Extended Bose–Hubbard model on the hexagonal diamond lattice at filling 1/3

Each site of the infinite hexagonal diamond lattice (puckered honeycomb layers, joined by axial bonds) holds any number of bosons, n = b†b. A site has 3 layer bonds and 1 axial bond.
H = −Σ_layer K_ij − ½ Σ_axial K_ij + 3 Σ_layer n_i n_j + (3/2) Σ_axial n_i n_j + Σ u_i, with K_ij = b_i†b_j + h.c. and u = 8n(n − 1).
Bound e, the lowest energy per site at mean density ⟨n⟩ = 1/3.

Bounds and percentage ranges are rounded outwards (lower ends down, upper ends up). Gaps and other percentages come from the printed numbers.

Anderson's bound writes H as a sum of overlapping cluster Hamiltonians h, each at least its lowest level. A chemical potential handles the density: replacing u by v = u + 3.5n shifts e by 7/6. Each h conserves N = Σ n, so small N can be diagonalized (levels at or near the minimum are rounded down, to certified floors). For the tail of large N, h is bounded by a sum of one-site floors, since ±K_ij ≤ n_i + n_j, and n_i n_j ≥ 0.
A layer bond has h = −K₁₂ + 3n₁n₂ + (2/7)(v₁ + v₂). On |1, 1⟩, |2, 0⟩ (symmetrized) it is [5, −2; −2, 46/7]. For N = 0…2 the lowest levels are 0, −0.0001, 3.637. For whole n the floor is (16/7)n² − (16/7)n ≥ 0 on each end, so h ≥ 0 for all N.
An axial bond has 1/2 times the h of a layer bond.
So e ≥ −7/6 + 3/2 × (−0.0001) + 1/2 × (−0.0001) ≥ −1.167.

For the star of bonds around a site, let h be 0.55u + 0.02n at the centre, plus the mean of 0.37u − 0.51n − 1.5K + 4.5n n_centre over its 3 layer neighbours, plus 0.08u − 0.14n − 0.25K + 0.75n n_centre for its axial neighbour. For N = 0…4 the lowest levels are 0, −0.9802, −0.9793, −0.943, −0.885, and none is below 0.253 from there to N = 7. For whole n the floor is 4.4n² − 6.13n ≥ 1.3n − 3.03 on the centre, (74/75)n² − (497/300)n ≥ 1.3n − 1.97 on each of 3 tips and 0.64n² − 1.03n ≥ 1.3n − 2.1 on one tip, so h ≥ 1.3N − 11.04, which is at least −0.64 from N = 8 on. The stars add up to H with u replaced by u − 0.63n, so e ≥ 0.21 − 0.9802 ≥ −0.771.

Trial states bound e from above. The best Gutzwiller product of one-site states that was found has probabilities P(0), P(1), … ≈ 0.672, 0.323, 0.005, <0.001, … with |⟨b⟩| = 0.52. From its unrounded amplitudes, on-site energy 0.0837, neighbours' interaction 0.5833 and hopping −0.9615 give e ≤ −0.294. Products of clusters of 2 sites, holding 1/3 of the layer bonds, give −0.375. Those of 4 sites, holding 1/2 of the layer bonds, give −0.420.

In the table, a cluster's bonds first have equal weights within a class, each with its share of its ends. Then each u, n, K_ij and n_i n_j gets its own weight. The chemical potential is optimized for every entry. Sectors up to the listed N are certified one by one, on symmetric states, which hold the lowest level by Perron–Frobenius. A double star is a bond and every bond that touches it. Gaps from the reweighted bounds to −0.420 are relative to T = 0.915, the size of the hopping energy in the cluster product.
clusters | sites | N ≤ | states in the largest sector | e ≥ (equal) | e ≥ (reweighted) | gap | seconds
bonds | 2, 2 | 24 | 13 | −1.167 | −1.167 | 82% | 0.1
stars | 5 | 7 | 95 | −0.899 | −0.770 | 38% | 0.2
hexagons | 6, 6 | 7 | 208 | −0.938 | −0.937 | 57% | 0.2
double stars | 8, 8 | 18 | 80643 | −0.814 | −0.697 | 30% | 76

Once averaged over the lattice's symmetries, a state has the same ⟨n⟩, ⟨u⟩ and ⟨K⟩ throughout each class, and reweighting exploits that. The optimum of the equally weighted double stars has these uncertified averages (leaving out a cluster whose bonds' best weights are nearly 0, where any missing share lies):
part | averages | its best share of the class's u or K
α: 2 sites of degree 4 | ⟨n⟩ = 0.42, ⟨u⟩ = 0.029 | 0.75
β: 4 sites of degree 1 | ⟨n⟩ = 0.24, ⟨u⟩ = 0.004 | 0.17
γ: 2 sites of degree 1 | ⟨n⟩ = 0.09, ⟨u⟩ = 0.002 | 0.08
1 layer bond α–α | ⟨K⟩ = 0.39 | 0.54
4 layer bonds α–β | ⟨K⟩ = 0.62 | 0.46
2 axial bonds α–γ | ⟨K⟩ = 0.38 | 0.99
After reweighting, ⟨u⟩ = 0.034 on sites, ⟨K⟩ = 0.55 on layer bonds and ⟨K⟩ = 0.46 on axial bonds. Leaving the weights of n, of u or of the bonds unoptimized gives −0.733, −0.712 or −0.764. With all weights free, also making equivalent sites agree on every P(n) up to n = 4 adds nothing visible. Thus −0.697 ≤ e ≤ −0.420, and the Gutzwiller bound is too high by 13% to 45% of T.

With the hopping scaled by s, using reweighted stars:
s | e ≥ | Gutzwiller e ≤ | its largest |⟨b⟩|
1/4 | −0.172 | −0.012 | 0.48
1/2 | −0.351 | −0.052 | 0.50
3/4 | −0.543 | −0.132 | 0.53
5/4 | −1.029 | −0.538 | 0.53
3/2 | −1.294 (limited by the tail) | −0.789 | 0.54
2 | −1.837 | −1.307 | 0.55
As e is concave in s, the true hopping energy at s = 1 is at least (−1.837 + 0.42)/1 = −1.417 and at most (−0.42 + 0.172)/0.75 < −0.330.